The three lowest ³D° levels of He, with the repulsion screened at κ = 0.4

Two electrons move in continuous space around a fixed nucleus of charge 2. In atomic units,
H = p₁²/2 + p₂²/2 − 2/r₁ − 2/r₂ + exp(−0.4r₁₂)/r₁₂.
The ³D° sector has L = 2, odd parity and antisymmetry in the positions of 1 and 2. It has no s orbitals, so its continuum starts at E∞ = −0.5, the 2p energy of He⁺. Enclose its lowest levels E₁ ≤ E₂ ≤ E₃, relative to the binding energies Bₖ = E∞ − Eₖ, taking the bound on E₄ from a homotopy.

Bounds and the final ranges are rounded outwards (lower ends down, upper ends up), but Ritz values along the path to the nearest. Gaps, shortfalls and margins come from the printed numbers, unless stated otherwise.

The start. Dropping exp(−0.4r₁₂)/r₁₂ leaves the hydrogenic H(0), whose lowest ³D° levels are at least −0.72223 (2p3d), −0.62500 (2p4d), −0.58000 (2p5d), −0.55556 (2p6d), −0.54082 (2p7d), −0.53125 (2p8d), −0.52470 (2p9d), −0.52000 (2p10d), −0.51653 (2p11d) and −0.51389 (2p12d).

The homotopy. H(t) = H(0) + t × exp(−0.4r₁₂)/r₁₂ increases with t, so a lower bound on a level holds for all later t. Each step picks a t at which level j is still under the known bound ρ on level j + 1, and bounds level j by Temple's inequality, Eⱼ ≥ ⟨H⟩ − σ²/(ρ − ⟨H⟩), for a function of 170 terms with variance σ². It starts from H(0)'s level 6 less a small allowance, and rounds each bound down:
t | known | ⟨H(t)⟩ | σ² | new
1 | E₆ ≥ −0.53126 | −0.538774 | 5.96e-8 | E₅ ≥ −0.53879
1 | E₅ ≥ −0.53879 | −0.5513587 | 1.1577e-5 | E₄ ≥ −0.55228
So the index falls from 6 to 4, and that level's Ritz value at t = 1 is −0.55227.

The lowest Ritz values along the path, in the homotopy's space of 170 terms:
t | E₁ | E₂ | E₃ | E₄ | E₅
0 | −0.72222 | −0.62500 | −0.58000 | −0.55556 | −0.54082
0.25 | −0.71268 | −0.62167 | −0.57841 | −0.55467 | −0.54027
0.5 | −0.70427 | −0.61859 | −0.57692 | −0.55383 | −0.53974
0.75 | −0.69686 | −0.61575 | −0.57552 | −0.55303 | −0.53925
1 | −0.69031 | −0.61313 | −0.57421 | −0.55227 | −0.53877

Temple and Lehmann. Take the bound on E₄ as ρ = −0.55228. No level lies between E₃ and ρ, so (H − E₃)(H + 0.55228) ≥ 0. Any ψ with ⟨H⟩ < −0.55228 and variance σ² then gives E₃ ≥ ⟨H⟩ − σ²/(−0.55228 − ⟨H⟩). Temple's bound uses the third Rayleigh–Ritz function, and Lehmann's the function that maximizes the right-hand side, among
ψ = [Aw₂P(Ω) + Aw₁P(Ω − 2)] exp(−r₁ − 0.34r₂) + Aw₂P(Ω − 2) exp(−1.5r₁ − 1.5r₂) − (1 ↔ 2),
where wⱼ = xⱼ + iyⱼ, A = w₁z₂ − z₁w₂, and each P(n) is any polynomial of degree n in r₁, r₂, r₁₂ (absent for n < 0). The table gives the Ritz upper bound, that function's variance, the two lower bounds, and the gap from Lehmann to Ritz.
Ω | terms | Ritz | σ² | Temple | Lehmann | gap/B₃ | seconds
1 | 4 | −0.275 | 0.0326 | – | – | – | 0.07
2 | 12 | −0.5733 | 2.31e-4 | −0.585 | −0.5818 | 0.11 | 0.2
3 | 28 | −0.5740 | 2.16e-4 | −0.5840 | −0.5758 | 0.024 | 0.3
4 | 55 | −0.574174 | 6.44e-5 | −0.5772 | −0.574241 | 9.0e-4 | 0.6
5 | 96 | −0.574202 | 1.05e-5 | −0.57469 | −0.574215 | 1.8e-4 | 2
6 | 154 | −0.5742061 | 1.3134e-6 | −0.574267 | −0.5742125 | 8.6e-5 | 3
Up to Ω = 1 the Ritz value exceeds −0.55228, so no lower bound is given. Interval arithmetic certifies −0.5742125 ≤ E₃ ≤ −0.5742061, and the upper bound gives the scale B₃ ≈ 0.07421.

A certificate of 10 terms:
ψ = (1 + 0.0513r₁₂ − 0.0405r₂² − 0.0075r₂r₁₂ + 0.00262r₂³ + 0.000121r₂r₁₂²) Aw₂ exp(−r₁ − 0.34r₂) + (0.127 − 0.0221r₂ + 0.0114r₁₂) Aw₁ exp(−r₁ − 0.34r₂) + (1.11r₁₂) Aw₂ exp(−1.5r₁ − 1.5r₂) − (1 ↔ 2)
has ⟨H⟩ ≈ −0.56957 and σ² ≈ 1.10e-4. Subtracting 1.10e-4/0.01729 gives E₃ ≥ −0.5760, which is 0.024 B₃ short of the upper bound. Refitting without each term in turn, with unrounded coefficients, multiplies the shortfall by 5.9, 1.3, 11, 1.2, 18, 1.1, 1.2, 1.2, 1.1, 1.2.

Uncertified moments of three trial functions for E₃, where a cusp is the mean logarithmic slope of ψ/A at contact:
function | Ritz, Ω = 2 | Lehmann, Ω = 2 | Ritz, Ω = 6
⟨r₁⟩ = ⟨r₂⟩ | 11.57 | 11.80 | 10.56
⟨r₁₂⟩ | 20.81 | 21.25 | 18.82
⟨1/r₁₂⟩ | 0.06303 | 0.05741 | 0.07107
cusp in r₁ (Kato's value: −1) | −0.9979 | −0.9982 | −0.9994

Level 2. The lower bound on E₃, rounded down, now serves as ρ = −0.5743, with
ψ = [Aw₂P(Ω) + Aw₁P(Ω − 2)] exp(−r₁ − 0.55r₂) + Aw₂P(Ω − 2) exp(−1.5r₁ − 1.5r₂) − (1 ↔ 2).
Ω | terms | Ritz | σ² | Temple | Lehmann | gap/B₂ | seconds
1 | 4 | −0.596 | 0.00493 | −0.83 | −0.690 | 0.83 | 0.07
2 | 12 | −0.6127 | 2.35e-4 | −0.6189 | −0.6166 | 0.034 | 0.2
3 | 28 | −0.61310 | 3.07e-5 | −0.61390 | −0.61356 | 0.0041 | 0.4
4 | 55 | −0.613125 | 2.69e-6 | −0.613195 | −0.613173 | 4.2e-4 | 0.8
5 | 96 | −0.6131264 | 2.22e-7 | −0.6131322 | −0.6131302 | 3.4e-5 | 2
6 | 154 | −0.613126559 | 1.31e-8 | −0.61312690 | −0.61312677 | 1.9e-6 | 3
So −0.61312677 ≤ E₂ ≤ −0.613126559, and the upper bound gives the scale B₂ ≈ 0.1131.

A certificate of 9 terms:
ψ = (1 + 0.2r₁₂ − 0.0072r₁r₂ − 0.027r₂r₁₂ + 0.0082r₁r₁₂ − 0.0098r₁₂² − 0.0029r₂³ − 0.00013r₁r₂r₁₂ + 0.0012r₂r₁₂²) Aw₂ exp(−r₁ − 0.55r₂) − (1 ↔ 2)
has ⟨H⟩ ≈ −0.61302 and σ² ≈ 4.58e-5. Subtracting 4.58e-5/0.03872 gives E₂ ≥ −0.6143, which is 0.010 B₂ short of the upper bound. Refitted without each term in turn, the shortfall grows by factors of 28, 5.4, 1.4, 2.4, 1.4, 1.9, 17, 1.0, 2.5.

What mattered for E₂. With the space at Ω = 5 restricted in one way at a time, the unrounded bounds lie this far from the unrounded Ritz value at Ω = 6, in units of B₂:
restriction | terms | Ritz above | Lehmann below
full space | 96 | 6.2e-7 | 3.2e-5
without exp(−1.5r₁ − 1.5r₂) | 76 | 2.5e-6 | 1.2e-4
no r₁₂ in P | 41 | 0.0036 | 0.0078
even powers of r₁₂ in P | 60 | 5.5e-4 | 0.0067
P linear in r₁₂ | 68 | 9.7e-5 | 0.0032
P quadratic in r₁₂ | 84 | 3.3e-6 | 2.3e-4
only the factor Aw₂ | 76 | 8.2e-7 | 4.1e-5

Level 1. The lower bound on E₂, rounded down, now serves as ρ = −0.6132, with
ψ = [Aw₂P(Ω) + Aw₁P(Ω − 2)] exp(−r₁ − 0.73r₂) + Aw₂P(Ω − 2) exp(−1.5r₁ − 1.5r₂) − (1 ↔ 2).
Ω | terms | Ritz | σ² | Temple | Lehmann | gap/B₁ | seconds
0 | 1 | −0.67 | 0.00713 | −0.80 | −0.80 | 0.68 | 0.03
1 | 4 | −0.6893 | 5.59e-4 | −0.6967 | −0.6947 | 0.028 | 0.06
2 | 12 | −0.69028 | 2.70e-5 | −0.69064 | −0.69052 | 0.0013 | 0.2
3 | 28 | −0.690304 | 2.47e-6 | −0.690337 | −0.690326 | 1.2e-4 | 0.4
4 | 55 | −0.69030536 | 2.23e-7 | −0.6903083 | −0.6903076 | 1.2e-5 | 0.7
5 | 96 | −0.69030542 | 3.02e-8 | −0.69030582 | −0.69030570 | 1.5e-6 | 2
So −0.69030570 ≤ E₁ ≤ −0.69030542, and the upper bound gives the scale B₁ ≈ 0.1903.

A certificate of 8 terms:
ψ = (1 + 0.22r₁₂ + 0.049r₂² − 0.014r₁r₂ + 0.015r₁r₁₂ − 0.021r₁₂² + 0.00066r₁₂³) Aw₂ exp(−r₁ − 0.73r₂) + (−0.081) Aw₁ exp(−r₁ − 0.73r₂) − (1 ↔ 2)
has ⟨H⟩ ≈ −0.690281 and σ² ≈ 1.67e-5. Subtracting 1.67e-5/0.077081 gives E₁ ≥ −0.69050, which is 0.0010 B₁ short of the upper bound. Refitted without each term in turn, the shortfall grows by factors of 23, 14, 57, 3.1, 3.2, 4.1, 1.7, 1.5.

Where the slack in E₁ is. By quadrature, each range of the larger distance holds these shares of the Ritz function's probability and variance:
max(r₁, r₂) | probability at Ω = 4 | σ² at Ω = 2 | σ² at Ω = 4
below 1 | < 0.1% | 2.8% | 0.3%
1 to 3 | 3.4% | 40.9% | 43.6%
3 to 7 | 63.4% | 43.0% | 46.4%
7 to 20 | 33.2% | 13.3% | 9.7%
above 20 | < 0.1% | < 0.1% | < 0.1%

What the starting level buys:
start at t = 0 | steps in t | E₄ ≥ | margin over E₃'s upper bound, in B₃
E₄ ≥ −0.55556 | none | −0.55556 | 0.25
E₅ ≥ −0.54082 | 1 | −0.55229 | 0.30
E₆ ≥ −0.53126 | 1, 1 | −0.55228 | 0.30
E₇ ≥ −0.5247 | 1, 1, 1 | −0.55228 | 0.30
E₈ ≥ −0.52 | 1, 1, 1, 1 | −0.55228 | 0.30
E₉ ≥ −0.51653 | 1, 1, 1, 1, 1 | −0.55228 | 0.30
E₁₀ ≥ −0.51389 | 1, 1, 1, 1, 1, 1 | −0.55228 | 0.30

What follows. One unit of energy is about 27.211 eV, and the approximate values come from the lower ends. The last 2 columns show how far each lower bound falls short of the best upper one, divided by that level's scale.
k | Bₖ | ≈ Bₖ in eV | H(0) | Lehmann
1 | 0.19030542 to 0.19030570 | 5.18 | 0.17 | 1.5e-6
2 | 0.113126559 to 0.113126770 | 3.08 | 0.10 | 1.9e-6
3 | 0.0742061 to 0.0742125 | 2.02 | 0.078 | 8.6e-5
The fourth ³D° level is bound by at most 0.053.